Closed-form bounds for a C₂₄H₁₆ hydrocarbon with five hexagons in the Hubbard model

The molecule is C₂₄H₁₆, with the SMILES C=Cc1cc2cccc3ccc4c(-c5ccccc5)ccc1c4c32. Its 24 carbons, numbered in that order, have one π orbital each, and the 28 bonds are 1–2–…–19, 20–21–22–23–24, 3–22, 5–24, 9–24, 12–23, 13–20 and 14–19. The Hamiltonian is H = −t Σ hᵢⱼ + U Σ nᵢ↑nᵢ↓, where hᵢⱼ = Σσ (c†ᵢσ cⱼσ + h.c.) hops along a bond. Here t = 1 and U = 2, so energies are in units of t.

We bracket E₀, the lowest energy of this finite lattice model with 24 π electrons, from the bond graph and its spectrum. Working figures are rounded, while bounds come from interval arithmetic.

Bounds are rounded outwards (lower ones down, upper ones up), and working figures to the nearest. Gaps and percentages come from the printed bounds.

The graph is bipartite, with the 12 atoms 1, 3, 5, 7, 9, 11, 13, 15, 17, 19, 21 and 23 on one sublattice and 12 on the other, so by Lieb's theorem the ground state has spin 0. Its adjacency matrix A has no zero eigenvalues, and the eigenvalues are ±x, where y = x² solves y¹² − 28y¹¹ + 337y¹⁰ − … + 144 = 0. So x = 2.58241, 2.21841, 1.99428, 1.87225, 1.46753, 1.32474, 1.27338, 1 (twice), 0.87942, 0.69838 and 0.36898. Dropping the repulsion gives E₀ ≥ −2Σx ≥ −33.360.

At half filling the repulsion equals Σ(nᵢ − 1)². Shared equally among each atom's bonds, it leaves 28 dimers, whose lowest states are singlets at w/2 − √(w²/4 + 4), with w the mean of 2/degree over the two ends.

degrees | bonds | w | energy ≥
1 and 2 | 1 | 3/2 | −1.3861
2 and 2 | 8 | 1 | −1.5616
2 and 3 | 11 | 5/6 | −1.6263
3 and 3 | 8 | 2/3 | −1.6943

These add up to −45.3226, worse than dropping the repulsion. Give each atom all of its repulsion and half of each hop. Its d neighbours act as one orbital with hopping √d/2, so that star's lowest energy is 0.5 − √(0.25 + d). With one of degree 1, 14 of degree 2 and nine of degree 3, E₀ ≥ −0.6181 − 14×1.0000 − 9×1.3028 = −26.3433.

Langer and Mattis's bound splits H − 12 by spin, into two copies of Tσ + 0.5Σsᵢ(nᵢσ − ½), where Tσ is one spin's hopping and sᵢ = 2nᵢ,−σ − 1 = ±1 is conserved. With s the diagonal matrix of those signs, each is at least −½tr√(A² + 0.25 − 0.5(As + sA)). Changing sign on one sublattice reverses only the last term, so by concavity it can be dropped:
E₀ ≥ 12 − tr√(A² + 0.25) ≈ 12 − 2(2.6304 + 2.2741 + 2.0560 + 1.9379 + 1.5504 + 1.4160 + 1.3680 + 2×1.1180 + 1.0116 + 0.8589 + 0.6214) = −23.9214, and the certified bound is E₀ ≥ −23.922.

From above, the free determinant has double occupancy 1/4 on each atom, so E₀ ≤ 12 − 2Σx ≤ −21.359. A self-consistent unrestricted determinant reaches −21.363, with |n↑ − n↓| = 0.33 (1), 0.23 (2), 0.21 (4), 0.14 (3, 6, 8), 0.11 (21), 0.10 (10), 0.09 (7, 11, 13), 0.08 (5, 20), 0.07 (9, 22, 24), 0.06 (12, 23), 0.04 (15, 17, 19) and 0.03 (14, 16, 18) on the atoms in brackets.

The free determinant Φ can also be mixed with Σ(nᵢ↑ − ½)(nᵢ↓ − ½)Φ. Φ's bond orders pᵢⱼ = (sign A)ᵢⱼ run from 0.391 on 13–14 to 0.899 on 1–2. Before rounding, they have Σp⁴ = 4.3327 over all pairs and Σp³ = 6.4896 over bonds. By Wick's theorem the new state has norm² v = (24 + 2×4.3327)/16 = 2.0416, and lies (33.3596 + 2×6.4896)/(4v) = 5.6743 above Φ. This two-state mixture has about −21.3596 + 2.83715 − √(2.83715² + 4v), and gives E₀ ≤ −22.549.

With the two-state mixture, −23.922 ≤ E₀ ≤ −22.549, a gap of 6.1% of that state's binding energy from separate atoms. Redoing the closed-form constructions at other U gives:

U | E₀ ≥ | ≤ free determinant | ≤ two-state mixture | gap to the best of these
0.25 | −31.904 | −31.859 | −31.881 | 0.072%
0.5 | −30.536 | −30.359 | −30.448 | 0.29%
1 | −28.047 | −27.359 | −27.699 | 1.3%
3 | −20.687 | −15.359 | −17.662 | 17%
4 | −18.114 | −9.359 | −12.903 | 40%